Levels of the one-dimensional well sech²(x) + 0.25 sech(x) tanh(x), from integrals of the potential

On the whole line, H = −d²/dx² − g v(x), with v = sech²(x) + 0.25 sech(x) tanh(x). Write its levels as −κ², with κ₁ > κ₂ > …. Bound κ₁ for g = 0.25, 0.8, 1.7, 3, 6 and 15, using only integrals of v and its derivatives. Relative errors are in brackets.

Bounds are rounded outwards (lower ones down, upper ones up). Percentages come from the printed numbers.

The Faddeev–Zakharov trace identities say that Σκ = I₁ + m₀, Σκ³ = I₃ − 3m₂, Σκ⁵ = I₅ + 5m₄ and Σκ⁷ = I₇ − 7m₆. The I are the Korteweg–de Vries integrals below, and mₙ = −∫₀^∞ kⁿ ln|t(k)| dk/π, where t is the transmission amplitude. Since |t| ≤ 1, the mₙ are moments of a positive measure, and dropping them gives bounds that alternate in direction.

Here v′ = (1/4 − tanh²(x)/2 − 2 sech(x) tanh(x)) sech(x) and v″ = (−5 tanh(x)/4 + 3 tanh³(x)/2 − 2 sech(x) + 6 sech(x) tanh²(x)) sech(x). Over the whole line, and enclosed in interval arithmetic,
∫v = 2
∫v² = 11/8 = 1.375
∫v³ = 67/60 ≈ 1.116667
∫v⁴ = 311/320 = 0.971875
∫v′² = 9/8 = 1.125
∫vv′² = 271/420 ≈ 0.6452381
∫v″² = 181/56 ≈ 3.232143

I₁ = (1/4)∫gv ≈ 0.5000000g
I₃ = (3/16)∫g²v² ≈ 0.2578125g²
I₅ = (5/32)∫(g³v³ − g²v′²/2) ≈ 0.1744792g³ − 0.08789063g²
I₇ = (35/256)∫(g⁴v⁴ − 2g³vv′² + g²v″²/5) ≈ 0.1328735g⁴ − 0.1764323g³ + 0.08837891g²

For g ≤ 1.7 there is exactly one level: I₁ > 0 requires one, a wall at x = 0.25 removes at most one, and a validated node count finds none on either side of it. So κ₁ lies above I₁ and I₅^(1/5) (if I₅ > 0), and below I₃^(1/3) and I₇^(1/7). Cauchy–Schwarz does better: m₂² ≤ m₀m₄ raises the lower bound, and m₄² ≤ m₂m₆ lowers the upper one. Errors are measured from the middle of the node count's interval.
- g = 0.25: the four integrals are about 0.125000, 0.0161133, −0.00276693 and 0.00328596. So κ₁ is above 0.125 (40%), and below 0.253 (21%) and 0.442 (112%). Cauchy–Schwarz leaves 0.154 (26%) to 0.235 (13%), and node counting gives 0.2084 < κ₁ < 0.2085.
- g = 0.8: the four integrals are about 0.400000, 0.165000, 0.0330833 and 0.0206542. So κ₁ is above 0.400 (24%) and 0.505 (4.6%), and below 0.549 (3.7%) and 0.575 (8.6%). Cauchy–Schwarz leaves 0.516 (2.5%) to 0.5350 (1.1%), and node counting gives 0.52929 < κ₁ < 0.52930.
- g = 1.7: the four integrals are about 0.850000, 0.745078, 0.603212 and 0.498376. So κ₁ is above 0.850 (6.0%) and 0.90384 (0.084%), and below 0.9066 (0.22%) and 0.90531 (0.079%). Cauchy–Schwarz leaves 0.90397 (0.069%) to 0.90480 (0.023%), and node counting gives 0.904595 < κ₁ < 0.904596.

With any number of levels, κ₁³ ≤ I₃, κ₁⁷ ≤ I₇ and κ₁² ≥ I₅/I₃. If κ₁³ has to exceed I₃/2, then κ₁⁵ + (I₃ − κ₁³)^(5/3) ≥ I₅ is stronger.
- g = 3: the four integrals are about 1.50000, 2.32031, 3.91992 and 6.79449. So κ₁ is below 1.3239 (0.71%) and 1.31487 (0.022%), and above 1.299 (1.2%) and 1.31367 (0.069%). As I₁ exceeds the best upper bound, there are at least two levels. Node counting gives 1.314582 < κ₁ < 1.314583, and numerically κ ≈ 1.315 and 0.3146, whose cubes make up 99% of I₃.
- g = 6: the four integrals are about 3.00000, 9.28125, 34.5234 and 137.276. So κ₁ is below 2.102 (4.2%) and 2.0201 (0.12%), and above 1.928 (4.4%) and 2.01718 (0.025%). As I₁ exceeds the best upper bound, there are at least two levels. Node counting gives 2.017685 < κ₁ < 2.017686, and numerically κ ≈ 2.018, 1.018 and 0.01769, whose cubes make up 99.9% of I₃.
- g = 15: the four integrals are about 7.50000, 58.0078, 569.092 and 6151.15. So κ₁ is below 3.88 (13%) and 3.478 (1.3%), and above 3.13 (8.9%) and 3.32 (3.3%). As I₁ exceeds twice the best upper bound, there are at least three levels. Node counting gives 3.4341 < κ₁ < 3.4342, and numerically κ ≈ 3.434, 2.434, 1.434 and 0.4341, whose cubes make up 99.9% of I₃.